A bound from hypervirial identities for a quadratic-plus-quartic potential in five dimensions

(a) A particle in five dimensions has H = −∇² + V with V = 2r⁴ − 4r² (ħ²/2m = 1). E₀ is its lowest energy. Bound E₀ from below using only the relations between the moments of an eigenstate.
(b) As in (a), with V = 4r⁴ − 4r².
(c) As in (a), with V = 9r⁴ − 4r².

Bounds are rounded outwards (lower ones down, upper ones up). Gaps and percentages come from the rounded numbers as printed.

(a) The ground state has no node, so work among radial states. Here ∇²ψ = ψ″ + 4ψ′/r, with weight r⁴.

In an eigenstate the commutator of H with rⁿ⁺¹ d/dr averages to zero. Eliminating ψ′² by the equation of motion leaves E⟨rⁿ⟩ = ⟨rⁿV + rⁿ⁺¹V′/(2n + 2)⟩ − (n(n − 3)(n + 3)/(4(n + 1)))⟨rⁿ⁻²⟩. A combination of these reads E⟨w⟩ = ⟨wU⟩, and if its weight w(r) is positive then E ≥ inf U.

Here
  n = 2: E⟨r²⟩ = ⟨10r⁶/3 − 16r⁴/3 + 5/6⟩
The weight w = r² gives wU = 10r⁶/3 − 16r⁴/3 + 5/6, and
  r²(U + 3/2) = 10r⁶/3 − 16r⁴/3 + 3r²/2 + 5/6 = (r² − 9/10)²(10r²/3 + 2/3) + 22/75 ≥ 0
so E₀ ≥ −3/2 = −1.5.

Add
  n = 4: E⟨r⁴⟩ = ⟨14r⁸/5 − 24r⁶/5 − 7r²/5⟩
  n = 6: E⟨r⁶⟩ = ⟨18r¹⁰/7 − 32r⁸/7 − 81r⁴/14⟩
The weight w = r⁶ − 5r⁴ + 13r²/2 = r²(r² − 5/2)² + r²/4 gives wU = 18r¹⁰/7 − 130r⁸/7 + 137r⁶/3 − 1699r⁴/42 + 7r² + 65/12, and
  r²(2r⁴ − 10r² + 13)(U − 1/3) = 36r¹⁰/7 − 260r⁸/7 + 272r⁶/3 − 543r⁴/7 + 29r²/3 + 65/6 = (r² − 1)²[(r² − 11/4)²(36r²/7 + 10/7) + 25r²/84 + 5/168] + 10r⁶/21 + 47r⁴/42 ≥ 0
so E₀ ≥ 1/3 > 0.333.

Upper bound. The mean energy of any trial state is at least E₀. The state ψ = e^(−ar²/2) has ⟨rⁿ⁺²⟩/⟨rⁿ⟩ = (n + 5)/(2a), and kinetic energy 5a/2. So ⟨H⟩ = 5a/2 + 35/(2a²) − 10/a, which has a minimum near a = 1.87, and a = 2 gives E₀ ≤ 5 + 35/8 − 5 = 35/8 = 4.375.

A more flexible state does better. Take ψ = (1 + r²)φ with φ = e^(−5r²/4), so that ψ′/φ = −5r³/2 − r/2. Averaging over the normalized φ², ⟨rⁿ⁺²⟩/⟨rⁿ⟩ = (n + 5)/5, so ⟨r²⟩ = 1, ⟨r⁴⟩ = 7/5, ⟨r⁶⟩ = 63/25 and ⟨r⁸⟩ = 693/125. Then
  norm = ⟨r⁴ + 2r² + 1⟩ = 7/5 + 2 + 1 = 22/5
  kinetic = ⟨25r⁶/4 + 5r⁴/2 + r²/4⟩ = 63/4 + 7/2 + 1/4 = 39/2
  potential = ⟨2r⁸ − 6r⁴ − 4r²⟩ = 1386/125 − 42/5 − 4 = −164/125
and E₀ ≤ (39/2 − 164/125)/(22/5) = 4547/1100 < 4.134.

So 0.333 ≤ E₀ ≤ 4.134, a gap of 63% of the zero-point energy (6.08). Numerically (uncertified) E₀ ≈ 4.0813. On the same scale the lower bounds −1.500 and 0.333 miss it by 92% and 62%, and the upper bounds 4.375 and 4.134 by 4.8% and 0.87%.

(b) Here
  n = 2: E⟨r²⟩ = ⟨20r⁶/3 − 16r⁴/3 + 5/6⟩
The weight w = r² gives wU = 20r⁶/3 − 16r⁴/3 + 5/6, and
  r²(U − 1/2) = 20r⁶/3 − 16r⁴/3 − r²/2 + 5/6 = (r² − 7/12)²(20r²/3 + 22/9) + r²/12 + 1/648 ≥ 0
so E₀ ≥ 1/2 = 0.5.

Add
  n = 4: E⟨r⁴⟩ = ⟨28r⁸/5 − 24r⁶/5 − 7r²/5⟩
  n = 6: E⟨r⁶⟩ = ⟨36r¹⁰/7 − 32r⁸/7 − 81r⁴/14⟩
The weight w = r⁶ − 10r⁴/3 + 3r² = r²(r² − 5/3)² + 2r²/9 gives wU = 36r¹⁰/7 − 488r⁸/21 + 36r⁶ − 305r⁴/14 + 14r²/3 + 5/2, and
  r²(3r⁴ − 10r² + 9)(U − 3) = 108r¹⁰/7 − 488r⁸/7 + 99r⁶ − 495r⁴/14 − 13r² + 15/2 = (r² − 1/2)²[(r² − 15/8)²(108r²/7 + 25/7) + r²/112 + 355/16576] + (1682/259)(r² − 95/116)² ≥ 0
so E₀ ≥ 3.

Upper bound. The state ψ = e^(−ar²/2) has ⟨rⁿ⁺²⟩/⟨rⁿ⟩ = (n + 5)/(2a), and kinetic energy 5a/2. So ⟨H⟩ = 5a/2 + 35/a² − 10/a, which has a minimum near a = 2.60, and a = 5/2 gives E₀ ≤ 25/4 + 28/5 − 4 = 157/20 = 7.85.

A more flexible state does better. Take ψ = (1 + r²)φ with φ = e^(−7r²/4), so that ψ′/φ = −7r³/2 − 3r/2. Averaging over the normalized φ², ⟨rⁿ⁺²⟩/⟨rⁿ⟩ = (n + 5)/7, so ⟨r²⟩ = 5/7, ⟨r⁴⟩ = 5/7, ⟨r⁶⟩ = 45/49 and ⟨r⁸⟩ = 495/343. Then
  norm = ⟨r⁴ + 2r² + 1⟩ = 5/7 + 10/7 + 1 = 22/7
  kinetic = ⟨49r⁶/4 + 21r⁴/2 + 9r²/4⟩ = 45/4 + 15/2 + 45/28 = 285/14
  potential = ⟨4r⁸ + 4r⁶ − 4r⁴ − 4r²⟩ = 1980/343 + 180/49 − 20/7 − 20/7 = 1280/343
and E₀ ≤ (285/14 + 1280/343)/(22/7) = 16525/2156 < 7.665.

So 3.000 ≤ E₀ ≤ 7.665, a gap of 54% of the zero-point energy (8.63). Numerically (uncertified) E₀ ≈ 7.6265. On the same scale the lower bounds 0.500 and 3.000 miss it by 83% and 54%, and the upper bounds 7.850 and 7.665 by 2.6% and 0.45%.

(c) Here
  n = 2: E⟨r²⟩ = ⟨15r⁶ − 16r⁴/3 + 5/6⟩
The weight w = r² gives wU = 15r⁶ − 16r⁴/3 + 5/6, and
  r²(U − 149/64) = 15r⁶ − 16r⁴/3 − 149r²/64 + 5/6 = (r² − 3/8)²(15r² + 71/12) + 1/768 ≥ 0
so E₀ ≥ 149/64 > 2.32.

Add
  n = 4: E⟨r⁴⟩ = ⟨63r⁸/5 − 24r⁶/5 − 7r²/5⟩
  n = 6: E⟨r⁶⟩ = ⟨81r¹⁰/7 − 32r⁸/7 − 81r⁴/14⟩
The weight w = r⁶ − 8r⁴/3 + 2r² = r²(r² − 4/3)² + 2r²/9 gives wU = 81r¹⁰/7 − 1336r⁸/35 + 214r⁶/5 − 691r⁴/42 + 56r²/15 + 5/3, and
  r²(3r⁴ − 8r² + 6)(U − 21/4) = 243r¹⁰/7 − 4008r⁸/35 + 2253r⁶/20 − 103r⁴/14 − 203r²/10 + 5 = (r² − 1/3)²[(r² − 3/2)²(243r²/7 + 748/63) + 283r⁴/315 + 566r²/105] + 8(r² − 1/2)² + 239r²/1260 + 2/63 ≥ 0
so E₀ ≥ 21/4 = 5.25.

Upper bound. The state ψ = e^(−ar²/2) has ⟨rⁿ⁺²⟩/⟨rⁿ⟩ = (n + 5)/(2a), and kinetic energy 5a/2. So ⟨H⟩ = 5a/2 + 315/(4a²) − 10/a, which has a minimum near a = 3.64, and a = 7/2 gives E₀ ≤ 35/4 + 45/7 − 20/7 = 345/28 < 12.33.

So 5.25 ≤ E₀ ≤ 12.33, a gap of 57% of the zero-point energy (12.5). Numerically (uncertified) E₀ ≈ 12.096. On the same scale the lower bounds 2.32 and 5.25 miss it by 78% and 55%, and the upper by 1.9%.